Ground-state bootstrap of two coupled Kerr oscillators with one-photon driving

Bosonic modes a and b have, with no cut-off on the number of quanta,
  H = a†²a² − a†a + 0.25(a† + a) + b†²b² − b†b + 0.25(b† + b) − (a†b + b†a).
Bound its lowest eigenvalue E₀ on both sides.

Bounds, including derived ones, are rounded outwards (lower ones down, upper ones up). Widths and growth factors come from the printed numbers.

Means are taken in a ground state, averaged over (a, b) → (b, a) and complex conjugation, so they are real. The equations of motion are
  [a, H] = 2a†a² − a − b + 0.25
  [b, H] = 2b†b² − a − b + 0.25
Stationarity, ⟨[O, H]⟩ = 0, gives
  O = a: 2⟨a†a²⟩ − ⟨a⟩ − ⟨b⟩ + 0.25 = 0
  O = a²: 4⟨a†a³⟩ − 2⟨ab⟩ + 0.5⟨a⟩ = 0
  O = ab: 2⟨a†a²b⟩ + 2⟨b†ab²⟩ − ⟨a²⟩ − 2⟨ab⟩ − ⟨b²⟩ + 0.25⟨a⟩ + 0.25⟨b⟩ = 0
  O = b: 2⟨b†b²⟩ − ⟨a⟩ − ⟨b⟩ + 0.25 = 0
No operator lowers the ground energy, so ⟨O†[H, O]⟩ ≥ 0:
  O = a: −2⟨a†²a²⟩ + ⟨a†a⟩ + ⟨b†a⟩ − 0.25⟨a⟩ ≥ 0
  O = a†: 2⟨a†²a²⟩ + 3⟨a†a⟩ − ⟨b†a⟩ + 0.25⟨a⟩ − 1 ≥ 0
  O = a†a: ⟨b†a⟩ − 0.25⟨a⟩ ≥ 0
  O = a†b: 2⟨a†²b†a²b⟩ − 2⟨a†b†²ab²⟩ + ⟨a†b†a²⟩ + 4⟨a†b†ab⟩ − ⟨b†²ab⟩ − 2⟨b†²b²⟩ − 0.25⟨a†ab⟩ + 0.25⟨b†ab⟩ + ⟨b†a⟩ − 0.25⟨b⟩ ≥ 0

For a short certificate, H equals −4.8 + v†Gv, where the positive pivots of G's Gaussian elimination show that it is a sum of squares:
  v = (b†b, a†a, b, a, b†, a†, 1), G = [1, 0, −0.242, 0.188, 0.242, −0.188, −1.51; 0, 1, 0.188, −0.242, −0.188, 0.242, −1.51; −0.242, 0.188, 0.91, −0.897, 0, 0, 0.085; 0.188, −0.242, −0.897, 0.91, 0, 0, 0.085; 0.242, −0.188, 0, 0, 0.11, −0.103, −0.077; −0.188, 0.242, 0, 0, −0.103, 0.11, −0.077; −1.51, −1.51, 0.085, 0.085, −0.077, −0.077, 4.58], pivots ≈ 1.0, 1.0, 0.82, 0.020, 0.0051, 0.0044, 0.0097
So E₀ ≥ −4.8.

By themselves, squares O†O with O above degree 2 add nothing, since their leading terms can't cancel. They count in the rows that impose both ⟨O†O⟩ ≥ 0 and ⟨O†[H, O]⟩ ≥ 0. The table has the least and greatest ⟨H⟩ that the constraints allow, for all O up to a degree, from exactly checked semidefinite duals. The width between them is relative to 1.20, the best upper bound's gain over the best coherent state, whose energy is about −3.030.

constraints | free moments | lower | upper | width | seconds
squares only | 21 | −4.265 | none | — | 0.04
both, degree 2 | 29 | −4.263 | −1.85 | 2.0 | 0.07
both, degree 3 | 66 | −4.23407 | −4.139 | 0.079 | 0.5
both, degree 4 | 123 | −4.23340826 | −4.23340825 | 8.3×10⁻⁹ | 6

A trial state with 30 oscillator states a mode gives E₀ ≤ −4.23340825. With constraints left out at degree 3, each bound's distance from the opposite end of the best interval, [−4.23340826, −4.23340825], grows by the factor in brackets:

restriction | lower | upper
O above degree 2 only annihilates | −4.261 (×42) | −2.45 (×19)
O above degree 2 has at most one creation operator | −4.245 (×18) | −2.82 (×15)
no O above degree 2 mixes modes | −4.246 (×19) | −3.12 (×12)
⟨O†[H, O]⟩ ≥ 0 only to degree 2, stationarity kept | −4.2393 (×8.9) | −2.82 (×15)
⟨O†O⟩ only to degree 2 | −4.255 (×33) | −3.73 (×5.3)

With ⟨H⟩ at most the trial state's energy, the constraints bound other means, beside uncertified values.

mean of | certified at degree 3 | an optimum with squares only
a†a | [1.4472, 1.4518] | 1.46
a†²a² | [1.1496, 1.1587] | 1.13
a† + a | [−1.980, −1.967] | −1.92
a†² + a² | [1.0757, 1.0819] | 1.00
a†b + b†a | [2.6515, 2.6606] | 2.66
a†b† + ab | [1.3831, 1.3914] | 1.29
a†b†ab | [1.840, 1.853] | 1.88

The best coherent state, rounded to a = −1.1 and b = −1.1, gives E₀ ≤ −3.011. On the Fock states |1, 1⟩, |1, 2⟩, |2, 0⟩, |2, 1⟩, |2, 2⟩,
  H = [−2, 0.25√2, −√2, 0.25√2, 0; 0.25√2, −1, 0, −2, 0.25√2; −√2, 0, 0, 0.25, 0; 0.25√2, −2, 0.25, −1, 0.25√2; 0, 0.25√2, 0, 0.25√2, 0],
and the vector (−0.91, 0.97, −0.45, 1, −0.2) gives E₀ ≤ −3.45. The ratio ⟨a†²a²⟩/⟨a†a⟩² is in [0.5454, 0.5533], so the number distribution is narrower than Poisson's. The covariance of a†a and b†b is negative, in [−0.268, −0.241].